CO¹³⁺ at a bond length of 1.5, lowest π state: a moment bootstrap for the energy, and which identities to add

An electron moves around two fixed nuclei on the z axis: A, of charge 8, at z = −0.75, and B, of charge 6, at z = 0.75. Its distances are a from A and b from B. E is the lowest level with angular momentum 1 about the z axis. In atomic units, without the constant Coulomb energy between A and B,
  H = −∇²/2 + V, with V = −8/a − 6/b.
A large variational calculation gives E ≈ −11.97226 (computed), and the continuum for this symmetry starts at 0. The task is to prove a lower bound without a basis set.

Use the prolate spheroidal coordinates λ = 2(a + b)/3 and μ = 2(a − b)/3, and let p = λ² − μ², so that λ ≥ 1, −1 ≤ μ ≤ 1 and V = 8μ/(3p) − 56λ/(3p). The lowest state is unique and has no nodes beyond those that its symmetry forces, so it is χ times a function of λ and μ, where χ = x + iy. As ∇²χ = 0, ∇²(χf) = χΔf, where Δf = ∇²f + 2∇χ·∇f/χ. Then
  |∇λ|² = 16(λ² − 1)/(9p), |∇μ|² = 16(1 − μ²)/(9p), ∇λ·∇μ = 0, Δλ = 64λ/(9p), Δμ = −64μ/(9p).

Let ψ be the lowest state, ⟨X⟩ the mean of X with weight |ψ|², and g = ∇ ln(ψ/χ). For any function f, ⟨f(H − E)⟩ = 0, which after integrating by parts reads
  ⟨f|g|²/2 + f(V − E) − Δf/4⟩ = 0.
For any vector field Y, integrating by parts gives
  ⟨Y·g + div Y/2⟩ = 0,
where div includes the weight |χ|², so that div(h∇v) = ∇h·∇v + hΔv. Here Y and ∇f must stay bounded near the charges, have no jumps, and grow at most like a power, so that no boundary term is left. The bootstrap keeps a few of these identities, forgets that they come from a wave function, and allows any probability distribution of the configuration and of g that satisfies them. The bound is the lowest energy of any allowed distribution. An identity that this distribution already satisfies can't improve it alone. One that it violates may not either, if other distributions tie with it. To prove a bound, add the identities with multipliers, so that f and Y become sums. Completing the square in g gives
  ⟨f(V − E) − Δf/4 + div Y/2 − |Y|²/(2f)⟩ ≤ 0, provided that f ≥ 0.
So if the function in these brackets is nowhere negative with E₀ in place of E, then (E − E₀)⟨f⟩ ≥ 0, and E ≥ E₀. “Proved” means that this was verified rigorously for all configurations by Bernstein subdivision. Proved bounds are rounded down, and the gaps and their percentages come from the bounds and E as printed. Limits are for ε → 0⁺, and a vanishing probability can still add to a mean that is large there. The distributions are rounded, so they meet even the kept identities only to within about 3% of their terms.

Each round scans a list of 28 simple identities for single additions, taking each f with its matching Y. It also looks for groups, by adding all the identities up to some degree and, if they gain, dropping the least useful in turn. It sets aside additions that gain too little, are numerically doubtful, or would bring more than 6 new identities or 17 in all. Of the rest it keeps the one with the largest estimate of ln(old gap/new gap)/(n + 1), even if another has a better bound. Here n is the number of identities added, and the gap is to the computed E. Any other additions shown are picked afterwards, and only if their bounds are worse and don't nearly tie. The tests on the distributions also come afterwards, and play no part in the choice.

Start with (1) and (2):
  (1) f = 1: ⟨|g|²⟩/2 + 8⟨μ/p⟩/3 − 56⟨λ/p⟩/3 − E = 0.
  (2) Y = ∇λ: ⟨∇λ·g⟩ + 32⟨λ/p⟩/9 = 0.
With f = 1 and Y = 6∇λ, E ≥ −32 is proved, which leaves a gap of 20 to the computed E.
The allowed distribution with the lowest energy is about this one (computed), which no wave function has:
  probability 1 at λ = 1/ε + 1, μ = 0 (far away, in the midplane), with g = −6∇λ
  probability 6ε at λ = 1, μ = ε − 1 (at A), with g = −6∇λ

Round 1. Some of the candidate identities, tested on this distribution with E = −32:
  (3) Y = ∇μ: ⟨∇μ·g⟩ − 32⟨μ/p⟩/9 = 0.
    Here the left side is 0 + 10.7 ≈ 10.7.
  (4) Y = λ∇μ: ⟨λ∇μ·g⟩ − 32⟨λμ/p⟩/9 = 0.
    Here the left side is 0 + 10.7 ≈ 10.7.
  (5) Y = μ∇μ: ⟨μ∇μ·g⟩ + 8⟨1/p⟩/9 − 40⟨μ²/p⟩/9 = 0.
    Here the left side is 0 + 2.7 − 13.3 ≈ −10.6.
  (6) Y = μ∇λ: ⟨μ∇λ·g⟩ + 32⟨λμ/p⟩/9 = 0.
    Here the left side is 0 − 10.7 ≈ −10.7.
Adding identities to those kept so far would give (computed):
  (3): E ≥ −24.5
  (4): E ≥ −25.6
  (5): E ≥ −13.0
  (6): no gain (meaning under about 1% of what is left to gain)
Keep (5). With f = 1 and Y = 3.5∇λ − 3.2μ∇μ, E ≥ −13.07 is proved, which leaves a gap of 1.1.
The allowed distribution with the lowest energy is about this one (computed), which no wave function has:
  probability 1 at λ = 1.33, μ = −0.72 (0.46 from A), with g = −3.5∇λ − 2.3∇μ

Round 2. Some of the candidate identities, tested on this distribution with E = −13.07:
  (3) as above.
    Here the left side is −1.57 + 2.05 ≈ 0.48.
  (7) f = μ: ⟨μ|g|²⟩/2 + 16⟨μ/p⟩/9 − 56⟨λμ/p⟩/3 + 8⟨μ²/p⟩/3 − E⟨μ⟩ = 0.
    Here the left side is −6.1 − 1.0 + 14.3 + 1.1 − 9.4 ≈ −1.1.
  (6) as above.
    Here the left side is 2.75 − 2.72 ≈ 0.03.
  (4) as above.
    Here the left side is −2.09 + 2.72 ≈ 0.63.
Adding identities to those kept so far would give (computed):
  (3): E ≥ −12.60
  (6): no gain
  (4), (6) and (7): E ≥ −12.23
Keep (4), (6) and (7). Leaving one of them out would give, for example (computed):
  (6) and (7) alone: E ≥ −12.71
  (4) and (7) alone: E ≥ −12.64
With f = 1 − 0.55μ and Y = (3.25 − 1.9μ)∇λ + (0.94λ − 3μ)∇μ, E ≥ −12.24 is proved, which leaves a gap of 0.27.
The allowed distribution with the lowest energy is about this one (computed), which no wave function has:
  probability 0.73 at λ = 1.35, μ = −0.72 (0.47 from A), with g = −3.31∇λ − 2.46∇μ
  probability 0.27 at λ = 1.37, μ = 0.67 (0.53 from B), with g = −3.13∇λ + 1.14∇μ

Round 3. Some of the candidate identities, tested on this distribution with E = −12.24:
  (8) Y = μ²∇μ: ⟨μ²∇μ·g⟩ + 16⟨μ/p⟩/9 − 16⟨μ³/p⟩/3 = 0.
    Here the left side is −0.516 − 0.491 + 0.811 ≈ −0.196.
  (3) as above.
    Here the left side is −0.968 + 0.983 ≈ 0.015.
  (9) Y = μ²∇λ: ⟨μ²∇λ·g⟩ + 32⟨λμ²/p⟩/9 = 0.
    Here the left side is −1.82 + 1.81 ≈ −0.01.
  (10) Y = λμ²∇μ: ⟨λμ²∇μ·g⟩ + 16⟨λμ/p⟩/9 − 16⟨λμ³/p⟩/3 = 0.
    Here the left side is −0.70 − 0.66 + 1.09 ≈ −0.27.
  (11) f = λμ: ⟨λμ|g|²⟩/2 + 8⟨λμ²/p⟩/3 − 56⟨λ²μ/p⟩/3 − E⟨λμ⟩ = 0.
    Here the left side is −4.33 + 1.35 + 9.27 − 5.65 ≈ 0.64.
  (12) Y = λμ∇λ: ⟨λμ∇λ·g⟩ + 40⟨λ²μ/p⟩/9 − 8⟨μ/p⟩/9 = 0.
    Here the left side is 1.79 − 2.21 + 0.25 ≈ −0.17.
Adding identities to those kept so far would give (computed):
  (8): E ≥ −12.209
  (3): no gain
  (9): no gain
  (10): E ≥ −12.151
  (11) and (12): no gain
Keep (10). With f = 1 − 0.34μ and Y = (3.17 − 1.3μ)∇λ + (λ − 2.94μ − 0.5λμ²)∇μ, E ≥ −12.156 is proved, which leaves a gap of 0.18.
The allowed distribution with the lowest energy is about this one (computed), which no wave function has:
  probability 0.896 at λ = 1.4, μ = −0.56 (0.63 from A), with g = −3.27∇λ − 2.37∇μ
  probability 0.083 at λ = 1.22, μ = −1 (on the axis, 0.17 from A), with g = −3.34∇λ − 2.65∇μ
  probability 0.021 at λ = 1.09, μ = 0.67 (0.32 from B), with g = −2.98∇λ + 1.46∇μ

Round 4. Some of the candidate identities, tested on this distribution with E = −12.156:
  (13) f = λ: ⟨λ|g|²⟩/2 − 16⟨λ/p⟩/9 − 56⟨λ²/p⟩/3 + 8⟨λμ/p⟩/3 − E⟨λ⟩ = 0.
    Here the left side is 10.6 − 1.8 − 25.3 − 1.6 + 16.8 ≈ −1.3.
  (14) Y = λ∇λ: ⟨λ∇λ·g⟩ + 40⟨λ²/p⟩/9 − 8⟨1/p⟩/9 = 0.
    Here the left side is −4.88 + 6.01 − 0.66 ≈ 0.47.
  (3) as above.
    Here the left side is −1.53 + 1.62 ≈ 0.09.
  (15) f = μ²: ⟨μ²|g|²⟩/2 − 8⟨1/p⟩/9 + 40⟨μ²/p⟩/9 − 56⟨λμ²/p⟩/3 + 8⟨μ³/p⟩/3 − E⟨μ²⟩ = 0.
    Here the left side is 3.00 − 0.66 + 1.57 − 8.59 − 0.69 + 4.54 ≈ −0.83.
  (9) as above.
    Here the left side is −1.46 + 1.64 ≈ 0.18.
Adding identities to those kept so far would give (computed):
  (13) and (14): E ≥ −12.093
  (3): E ≥ −12.126
  (9) and (15): E ≥ −12.129
Keep (13) and (14). Leaving one of them out would give, for example (computed):
  (13) alone: no gain
With f = 1 + 0.2712λ − 0.39μ and Y = (3.19 + λ − 1.4μ)∇λ + (1.53λ − 3.63μ − 0.7λμ²)∇μ, E ≥ −12.095 is proved, which leaves a gap of 0.12.
The allowed distribution with the lowest energy is about this one (computed), which no wave function has:
  probability 0.72 at λ = 1.3, μ = −0.6 (0.53 from A), with g = −3.36∇λ − 2.42∇μ
  probability 0.15 at λ = 1.4, μ = 0.65 (0.56 from B), with g = −3.27∇λ + 0.56∇μ
  probability 0.13 at λ = 1.45, μ = −1 (on the axis, 0.34 from A), with g = −3.39∇λ − 2.71∇μ
  probability 0.077ε at λ = 1/ε + 1, μ = 1 (far away, on the axis, on the side of B), with g = −3.69∇λ − 3.06∇μ

Round 5. Some of the candidate identities, tested on this distribution with E = −12.095:
  (9) as above.
    Here the left side is −1.82 + 1.71 ≈ −0.11.
  (16) Y = λμ∇μ: ⟨λμ∇μ·g⟩ + 8⟨λ/p⟩/9 − 40⟨λμ²/p⟩/9 = 0.
    Here the left side is 1.21 + 0.90 − 2.14 ≈ −0.03.
  (3) as above.
    Here the left side is −1.43 + 1.35 ≈ −0.08.
  (15) as above.
    Here the left side is 3.71 − 0.67 + 1.57 − 9.00 − 0.55 + 5.47 ≈ 0.53.
Adding identities to those kept so far would give (computed):
  (9): E ≥ −12.082
  (16): E ≥ −12.061
  (3): E ≥ −12.079
  (9) and (15): E ≥ −12.075
Keep (16). With f = 1 + 1.195λ − 0.57μ and Y = (3.144 + 4.4λ − 2μ)∇λ + (2.97λ − 3.84μ − 2λμ − 1.4λμ²)∇μ, E ≥ −12.064 is proved, which leaves a gap of 0.092.
The allowed distribution with the lowest energy is about this one (computed), which no wave function has:
  probability 0.815 at λ = 1.33, μ = −0.58 (0.56 from A), with g = −3.48∇λ − 2.43∇μ
  probability 0.12 at λ = 1.33, μ = −1 (on the axis, 0.25 from A), with g = −3.48∇λ − 2.72∇μ
  probability 0.04 at λ = 2.48, μ = 0.75 (1.3 from B), with g = −3.55∇λ + 0.34∇μ
  probability 0.025 at λ = 1, μ = 0.7 (between A and B, 0.23 from B), with g = −3.42∇λ + ∇μ
  probability 0.041ε at λ = 1/ε + 1, μ = 1 (far away, on the axis, on the side of B), with g = −3.68∇λ + 0.36∇μ

Round 6. Some of the candidate identities, tested on this distribution with E = −12.064:
  (3) as above.
    Here the left side is −1.58 + 1.59 ≈ 0.01.
  (17) f = λ²: ⟨λ²|g|²⟩/2 + 8⟨1/p⟩/9 − 40⟨λ²/p⟩/9 − 56⟨λ³/p⟩/3 + 8⟨λ²μ/p⟩/3 − E⟨λ²⟩ = 0.
    Here the left side tends to +∞.
  (11) as above.
    Here the left side is −5.6 + 1.3 + 14.8 − 7.9 ≈ 2.6.
  (18) Y = λ²∇λ: ⟨λ²∇λ·g⟩ + 16⟨λ³/p⟩/3 − 16⟨λ/p⟩/9 = 0.
    Here the left side tends to −∞.
  (12) as above.
    Here the left side is 2.37 − 3.52 + 0.40 ≈ −0.75.
  (15) as above.
    Here the left side is 3.79 − 0.69 + 1.67 − 9.26 − 0.66 + 5.17 ≈ 0.02.
  (9) as above.
    Here the left side is −1.78 + 1.76 ≈ −0.02.
Adding identities to those kept so far would give (computed):
  (3), (11) and (17): E ≥ −12.032
  (3): no gain
  (17) and (18): E ≥ −12.052
  (12): E ≥ −12.058
  (9) and (15): E ≥ −12.060
Keep (3), (11) and (17). Leaving one of them out would give, for example (computed):
  (3) and (17) alone: E ≥ −12.043
  (3) and (11) alone: E ≥ −12.059
With f = 1 + 0.081λ − 0.41μ + 0.023λ² + 0.02λμ and Y = (2.906 + 0.7λ − 1.23μ)∇λ + (1.4 + 0.2λ − 2.264μ − 0.7λμ − 0.57λμ²)∇μ, E ≥ −12.034 is proved, which leaves a gap of 0.062.
The allowed distribution with the lowest energy is about this one (computed), which no wave function has:
  probability 0.546 at λ = 1.25, μ = −0.61 (0.48 from A), with g = −3.3∇λ − 2.4∇μ
  probability 0.22 at λ = 1.63, μ = −0.49 (0.86 from A), with g = −3.37∇λ − 2.3∇μ
  probability 0.084 at λ = 2.1, μ = −1 (on the axis, 0.83 from A), with g = −3.42∇λ − 2.66∇μ
  probability 0.081 at λ = 1.65, μ = 0.62 (0.77 from B), with g = −3.43∇λ + 0.78∇μ
  probability 0.045 at λ = 1.19, μ = −1 (on the axis, 0.14 from A), with g = −3.28∇λ − 2.68∇μ
  probability 0.024 at λ = 1, μ = 0.67 (between A and B, 0.25 from B), with g = −3.3∇λ + 0.76∇μ

Round 7. Some of the candidate identities, tested on this distribution with E = −12.034:
  (19) Y = λ²μ∇λ: ⟨λ²μ∇λ·g⟩ + 16⟨λ³μ/p⟩/3 − 16⟨λμ/p⟩/9 = 0.
    Here the left side is 4.63 − 5.46 + 0.96 ≈ 0.13.
  (20) Y = μ³∇λ: ⟨μ³∇λ·g⟩ + 32⟨λμ³/p⟩/9 = 0.
    Here the left side is 1.14 − 1.07 ≈ 0.07.
  (12) as above.
    Here the left side is 2.89 − 3.24 + 0.36 ≈ 0.01.
  (21) f = μ³: ⟨μ³|g|²⟩/2 − 8⟨μ/p⟩/3 + 8⟨μ³/p⟩ − 56⟨λμ³/p⟩/3 + 8⟨μ⁴/p⟩/3 − E⟨μ³⟩ = 0.
    Here the left side is −2.27 + 1.08 − 1.81 + 5.62 + 0.57 − 3.04 ≈ 0.15.
  (8) as above.
    Here the left side is −0.50 − 0.72 + 1.21 ≈ −0.01.
  (22) Y = λ²∇μ: ⟨λ²∇μ·g⟩ − 32⟨λ²μ/p⟩/9 = 0.
    Here the left side is −2.56 + 2.59 ≈ 0.03.
Adding identities to those kept so far would give (computed):
  (19): E ≥ −12.029
  (12): no gain
  (20) and (21): E ≥ −12.000
  (8): E ≥ −12.029
  (22): E ≥ −12.030
Keep (20) and (21). Leaving one of them out would give, for example (computed):
  (20) alone: E ≥ −12.029
  (21) alone: E ≥ −12.030
With f = 1 + 0.15λ − 0.297μ + 0.016λ² + 0.04λμ + 0.16μ³ and Y = (3.1135 + 0.8λ − 0.81μ + 0.8μ³)∇λ + (2.5 − 0.43λ − 1.647μ − 1.2λμ − 1.02λμ²)∇μ, E ≥ −12.001 is proved, which leaves a gap of 0.029.
The allowed distribution with the lowest energy is left out, because once rounded it would make an addition that gains look useless.

Round 8. Adding identities to those kept so far would give (computed):
  (12): E ≥ −11.9979
  (22): E ≥ −11.9984
  (8): E ≥ −11.9866
  (9) and (15): E ≥ −11.9888
  (18): E ≥ −11.9994
Keep (8). With f = 1 − 0.033λ − 0.1295μ + 0.023λ² + 0.003λμ + 0.14μ³ and Y = (2.8758 + 0.3λ − 0.48μ + 0.6μ³)∇λ + (1.6 + 0.034λ − 2.541μ + 0.1λμ − μ² − 0.1λμ²)∇μ, E ≥ −11.9871 is proved, which leaves a gap of 0.015.

With 16 identities, the gap is 0.074% of the first one, and 0.12% of the binding energy.